A rotor, row by row in Fourier space

(a) A particle on a ring has H = p² + V on 2π-periodic functions, with p = −i d/dθ and V = −2 cos θ − 2 cos 3θ. Enclose its lowest energy E₀.
(b) As in (a), with V = −10 cos θ − 2 cos 3θ.

Bounds are rounded outwards (lower ones down, upper ones up). Gaps and percentages come from the rounded numbers as printed.

(a) On e^(inθ), H has the diagonal dₙ = n², with −1 at distance 1 and −1 at distance 3. For weights wₙ > 0, 2|ab| ≤ ta² + b²/t with t = wₘ/wₙ on each link shows that H ≥ E if (dₙ − E)wₙ ≥ Σ|Hₙₘ|wₘ, summed over m ≠ n, in every row. Start from w = 1 and raise the weights to the least integers that work.

For E = −2 the weights are 2, 3, 2 at n = −1, …, 1, and by symmetry half the rows suffice:
  n = 0: 2·3 = 6 ≥ (2 + 2) + (1 + 1) = 6
  n = 1: 3·2 = 6 ≥ (3 + 1) + (1 + 1) = 6
Further out w = 1, the left side is at least 6 and the right at most 6. So E₀ ≥ −2.

For E = −19/12 the weights are 2, 4, 9, 14, 9, 4, 2 at n = −3, …, 3, and by symmetry half the rows suffice:
  n = 0: (19/12)·14 = 133/6 ≥ (9 + 9) + (2 + 2) = 22
  n = 1: (31/12)·9 = 93/4 ≥ (14 + 4) + (4 + 1) = 23
  n = 2: (67/12)·4 = 67/3 ≥ (9 + 2) + (9 + 1) = 21
  n = 3: (127/12)·2 = 127/6 ≥ (4 + 1) + (14 + 1) = 20
Further out w = 1, the left side is at least 211/12 and the right at most 13. So E₀ ≥ −19/12 > −1.584.

The amplitudes 1, 2, 4, 9, 14, 9, 4, 2, 1 from n = −4 give E₀ ≤ [16 + 36 + 64 + 81 + 81 + 64 + 36 + 16 − 2(2 + 8 + 36 + 126 + 126 + 36 + 8 + 2) − 2(9 + 28 + 36 + 36 + 28 + 9)]/(1 + 4 + 16 + 81 + 196 + 81 + 16 + 4 + 1) = −293/200 = −1.465.

So −1.584 ≤ E₀ ≤ −1.465, a gap of 4.7% of the zero-point energy (2.51). Numerically (uncertified) E₀ ≈ −1.4888. On the same scale the lower bounds −2.000 and −1.584 miss it by 20% and 3.8%, and the upper by 0.95%.

(b) On e^(inθ), H has the diagonal dₙ = n², with −5 at distance 1 and −1 at distance 3.

For E = −9 the weights are 2, 3, 6, 10, 12, 10, 6, 3, 2 at n = −4, …, 4, and by symmetry half the rows suffice:
  n = 0: 9·12 = 108 ≥ 5(10 + 10) + (3 + 3) = 106
  n = 1: 10·10 = 100 ≥ 5(12 + 6) + (6 + 2) = 98
  n = 2: 13·6 = 78 ≥ 5(10 + 3) + (10 + 1) = 76
  n = 3: 18·3 = 54 ≥ 5(6 + 2) + (12 + 1) = 53
  n = 4: 25·2 = 50 ≥ 5(3 + 1) + (10 + 1) = 31
Further out w = 1, the left side is at least 34 and the right at most 22. So E₀ ≥ −9.

For E = −35/4 the weights are 2, 4, 8, 17, 29, 35, 29, 17, 8, 4, 2 at n = −5, …, 5, and by symmetry half the rows suffice:
  n = 0: (35/4)·35 = 1225/4 ≥ 5(29 + 29) + (8 + 8) = 306
  n = 1: (39/4)·29 = 1131/4 ≥ 5(35 + 17) + (17 + 4) = 281
  n = 2: (51/4)·17 = 867/4 ≥ 5(29 + 8) + (29 + 2) = 216
  n = 3: (71/4)·8 = 142 ≥ 5(17 + 4) + (35 + 1) = 141
  n = 4: (99/4)·4 = 99 ≥ 5(8 + 2) + (29 + 1) = 80
  n = 5: (135/4)·2 = 135/2 ≥ 5(4 + 1) + (17 + 1) = 43
Further out w = 1, the left side is at least 179/4 and the right at most 24. So E₀ ≥ −35/4 = −8.75.

The amplitudes 1, 3, 6, 10, 12, 10, 6, 3, 1 from n = −4 give E₀ ≤ [16 + 81 + 144 + 100 + 100 + 144 + 81 + 16 − 10(3 + 18 + 60 + 120 + 120 + 60 + 18 + 3) − 2(10 + 36 + 60 + 60 + 36 + 10)]/(1 + 9 + 36 + 100 + 144 + 100 + 36 + 9 + 1) = −1881/218 < −8.628.

So −8.750 ≤ E₀ ≤ −8.628, a gap of 3.7% of the zero-point energy (3.34). Numerically (uncertified) E₀ ≈ −8.6589. On the same scale the lower bounds −9.000 and −8.750 miss it by 10% and 2.7%, and the upper by 0.93%.